Stability against breakup of p π⁺ μ⁻ μ⁻

Four point charges move in continuous three-dimensional space, with H = Σ pᵢ²/2mᵢ + Σᵢ<ⱼ qᵢqⱼ/rᵢⱼ and ħ = 1. Particles 1 to 4 are p, π⁺, μ⁻, μ⁻, with charges +1, +1, −1, −1 and masses 8.88, 1.321, 1, 1 in muon masses, so that energies are in muonic hartree. Only Coulomb forces act, and nothing decays. E is the bottom of the spectrum, at zero total momentum, with identical particles symmetric in space. Labels such as 13 name groups of particles. Is there a bound state, and by how much?

All bounds are rounded outwards (lower ones down, upper ones up), with T and the required −V rounded up. Percentages come from the printed numbers and, except the first trial function's, are rounded down.

By the HVZ theorem the continuum starts at the lowest breakup into two fragments. A trial energy proves binding only against lower bounds on those. A fragment with no attraction counts as 0, and a pair with attraction −g/r and ν = 1/mᵢ + 1/mⱼ has −g²/(2ν). Triples are bounded below by a verified local energy (Barta) or by their pairs. Upper bounds come from Gaussians or from their own breakups. Rounded outwards:
13 (p μ⁻), 14: g = 1, ν = 1/8.88 + 1, energy [−0.44940, −0.44939]
23 (π⁺ μ⁻), 24: g = 1, ν = 1/1.321 + 1, energy [−0.28458, −0.28457]
123 (p π⁺ μ⁻), 124: [−0.45029, −0.44939], not shown to be below its pair 13
134 (p μ⁻ μ⁻): [−0.47442, −0.47186], at least 4.9% below its pair 13
234 (π⁺ μ⁻ μ⁻): [−0.29951, −0.29769], at least 4.6% below its pair 23

The breakups, up to symmetry, are:
fragments | their charges | energy
13 + 24 | 0, 0 | [−0.73398, −0.73396]
134 + 2 | −1, +1 | [−0.47442, −0.47186]
123 + 4 | +1, −1 | [−0.45029, −0.44939]
234 + 1 | −1, +1 | [−0.29951, −0.29769]
12 + 34 | +2, −2 | 0
The lowest is 13 + 24.

A first trial function is exp(−Σ aᵢⱼrᵢⱼ²), with a₁₃ = a₁₄ = 0.10, a₂₃ = a₂₄ = 0.037 and the rest zero. Its kinetic energy is (3/2)Σaν ≈ (3/2)(2 × 0.10 × 1.113 + 2 × 0.037 × 1.757) ≈ 0.529. Each ⟨1/r⟩ is √(8/(πΩ)), where Ω is the pair's resistance in a network of conductances aᵢⱼ: Ω₁₂ = 18.51, Ω₁₃ = Ω₁₄ = 8.650, Ω₂₃ = Ω₂₄ = 17.16, Ω₃₄ = 14.60. The potential energy is 0.3709 − 2 × 0.5426 − 2 × 0.3852 + 0.4176 ≈ −1.067. The total, about −0.538, is 27% short of −0.73398.

Sums of such Gaussians, symmetrized and with every aᵢⱼ locally optimized as a random search adds terms, under a growing cap on their widths, give in ball arithmetic the upper bounds U. Margins are relative, and rounded down.
Gaussians | U | margin below −0.73398 | seconds
1 | −0.629 | −14.4% | 0.04
3 | −0.721 | −1.77% | 0.2
8 | −0.754 | 2.72% | 0.5
20 | −0.76518 | 4.25% | 1.9
60 | −0.76741 | 4.55% | 5.3
200 | −0.76761 | 4.58% | 19

U first passes −0.73398 with eight Gaussians. The system is bound, by at least 0.0336. A separate splitting of H into triples gives E ≥ −0.8824, so the binding energy is at most 0.149.

In the last trial state (⟨1/r⟩ is rounded so as to raise the energy, and ⟨r⟩ is uncertified):
pairs | qᵢqⱼ | ⟨1/r⟩ | ⟨r⟩ | ⟨r⟩ of the pair alone
12 | +1 | 0.34724 | 3.66 | –
13, 14 | −1 | 0.65754 | 2.55 | 1.67
23, 24 | −1 | 0.45672 | 3.28 | 2.64
34 | +1 | 0.34610 | 3.82 | –
Its potential energy is thus V ≤ −1.5351, and its kinetic energy is found to be T ≤ 0.46603/m₁ + 0.17753/m₂ + 0.29038/m₃ + 0.29038/m₄. For other masses the same state, best dilated, gives E ≤ −V²/(4T). That proves binding if it's below each breakup whose fragments don't have opposite charges, since a 1/r tail binds any that do. For example:
change | T | E ≤ | those breakups ≥ | verdict
m₁ × 0.8 | 0.78076 | −0.7545 | −0.7229 (13 + 24) | bound
m₁ × 1.25 | 0.75714 | −0.7781 | −0.7433 (13 + 24) | bound
m₂ × 0.8 | 0.80123 | −0.7352 | −0.7063 (13 + 24) | bound
m₂ × 1.25 | 0.74076 | −0.7953 | −0.7609 (13 + 24) | bound
m₃ × 0.8 | 0.84023 | −0.7011 | −0.6986 (14 + 23) | bound
m₃ × 1.25 | 0.70956 | −0.8302 | −0.8325 (13 + 24) | undecided
m₃ and m₄ × 0.8 | 0.91283 | −0.6453 | −0.6161 (13 + 24) | bound
m₃ and m₄ × 1.25 | 0.65148 | −0.9042 | −0.8691 (13 + 24) | bound
At the original masses it's enough that −V ≥ 1.5013 > √(4 × 0.76764 × 0.73398). The repulsions add up to at most 0.6934 and can only raise thresholds, so they could all be 4.8% stronger.

Suppose that only one level of the trial state's symmetry lay below ρ = −0.73398, which isn't proved. With the state's variance of 0.0127 and ρ − U ≥ 0.0336, Temple's inequality would give E ≥ −0.7676120 − 0.0127/0.0336 ≥ −1.146, no better than −0.8824. A further calculation, which weights the residual by the inverse kinetic energy (Lehmann and Goerisch), would give −0.768005. Without the hypothesis, this shows only that some level lies between that value and ρ.